The minimal polynomial of the cluster model in a field on a single bond

Each site has a spin ½ with Pauli matrices X, Y, Z, and a string is a product of these. Without writing a matrix, find the lowest eigenvalue E₀ of
  (a) H = −X₁Z₂ − Z₁X₂ − Y₁ − Y₂
  (b) H = −4X₁Z₂ − 4Z₁X₂ − Y₁ − Y₂
  (c) H = −X₁Z₂ − Z₁X₂ − 2Y₁ − 2Y₂
  (d) H = −2X₁Z₂ − 2Z₁X₂ − Y₁ − Y₂

(a) In H², only commuting pairs leave cross terms:
  2(−X₁Z₂)(−Z₁X₂) = 2Y₁Y₂
  2(−Y₁)(−Y₂) = 2Y₁Y₂
Multiplying on,
  H² = 4 + 4Y₁Y₂
  H³ = −8X₁Z₂ − 8Z₁X₂ − 8Y₁ − 8Y₂

Try H³ = a + bH + cH². Three of the coefficients require
  X₁Z₂: −b = −8
  Y₁Y₂: 4c = 0
  constant: a + 4c = 0
The only solution is a = 0, b = 8, c = 0, and it fits every string. No lower degree works, so the eigenvalues are exactly the roots of x³ − 8x = x(x² − 8). The lowest root is −2√2 ≈ −2.8284.

Dividing out that root leaves q(x) = x² − 2√2 x, with q(E₀) = 16, and the projector on the lowest level is
  q(H)/q(E₀) = (1/4)[1 + (√2/2)X₁Z₂ + (√2/2)Z₁X₂ + (√2/2)Y₁ + (√2/2)Y₂ + Y₁Y₂].
Its trace is 4·(1/4) = 1, the number of ground states, and each coefficient in the bracket is that string's mean over them. As a check, ⟨H⟩ = −√2/2 − √2/2 − √2/2 − √2/2 = −2√2.

(b) The cross terms are
  2(−4X₁Z₂)(−4Z₁X₂) = 32Y₁Y₂
  2(−Y₁)(−Y₂) = 2Y₁Y₂
Multiplying on,
  H² = 34 + 34Y₁Y₂
  H³ = −272X₁Z₂ − 272Z₁X₂ − 68Y₁ − 68Y₂

Try H³ = a + bH + cH². Three of the coefficients require
  X₁Z₂: −4b = −272
  Y₁Y₂: 34c = 0
  constant: a + 34c = 0
The only solution is a = 0, b = 68, c = 0, which fits every string and gives x³ − 68x = x(x² − 68). The lowest root is −2√17 ≈ −8.2462.

Now q(x) = x² − 2√17 x, with q(E₀) = 136, and
  q(H)/q(E₀) = (1/4)[1 + (4√17/17)X₁Z₂ + (4√17/17)Z₁X₂ + (√17/17)Y₁ + (√17/17)Y₂ + Y₁Y₂].
Its trace is 4·(1/4) = 1. As a check, ⟨H⟩ = −4·(4√17/17) − 4·(4√17/17) − √17/17 − √17/17 = −2√17.

(c) The cross terms are
  2(−X₁Z₂)(−Z₁X₂) = 2Y₁Y₂
  2(−2Y₁)(−2Y₂) = 8Y₁Y₂
Multiplying on,
  H² = 10 + 10Y₁Y₂
  H³ = −20X₁Z₂ − 20Z₁X₂ − 40Y₁ − 40Y₂

Try H³ = a + bH + cH². Three of the coefficients require
  X₁Z₂: −b = −20
  Y₁Y₂: 10c = 0
  constant: a + 10c = 0
The only solution is a = 0, b = 20, c = 0, which fits every string and gives x³ − 20x = x(x² − 20). The lowest root is −2√5 ≈ −4.4721.

Now q(x) = x² − 2√5 x, with q(E₀) = 40, and
  q(H)/q(E₀) = (1/4)[1 + (√5/5)X₁Z₂ + (√5/5)Z₁X₂ + (2√5/5)Y₁ + (2√5/5)Y₂ + Y₁Y₂].
Its trace is 4·(1/4) = 1. As a check, ⟨H⟩ = −√5/5 − √5/5 − 2·(2√5/5) − 2·(2√5/5) = −2√5.

(d) The cross terms are
  2(−2X₁Z₂)(−2Z₁X₂) = 8Y₁Y₂
  2(−Y₁)(−Y₂) = 2Y₁Y₂
Multiplying on,
  H² = 10 + 10Y₁Y₂
  H³ = −40X₁Z₂ − 40Z₁X₂ − 20Y₁ − 20Y₂

Try H³ = a + bH + cH². Three of the coefficients require
  X₁Z₂: −2b = −40
  Y₁Y₂: 10c = 0
  constant: a + 10c = 0
The only solution is a = 0, b = 20, c = 0, which fits every string and gives x³ − 20x = x(x² − 20). The lowest root is −2√5 ≈ −4.4721.

Now q(x) = x² − 2√5 x, with q(E₀) = 40, and
  q(H)/q(E₀) = (1/4)[1 + (2√5/5)X₁Z₂ + (2√5/5)Z₁X₂ + (√5/5)Y₁ + (√5/5)Y₂ + Y₁Y₂].
Its trace is 4·(1/4) = 1. As a check, ⟨H⟩ = −2·(2√5/5) − 2·(2√5/5) − √5/5 − √5/5 = −2√5.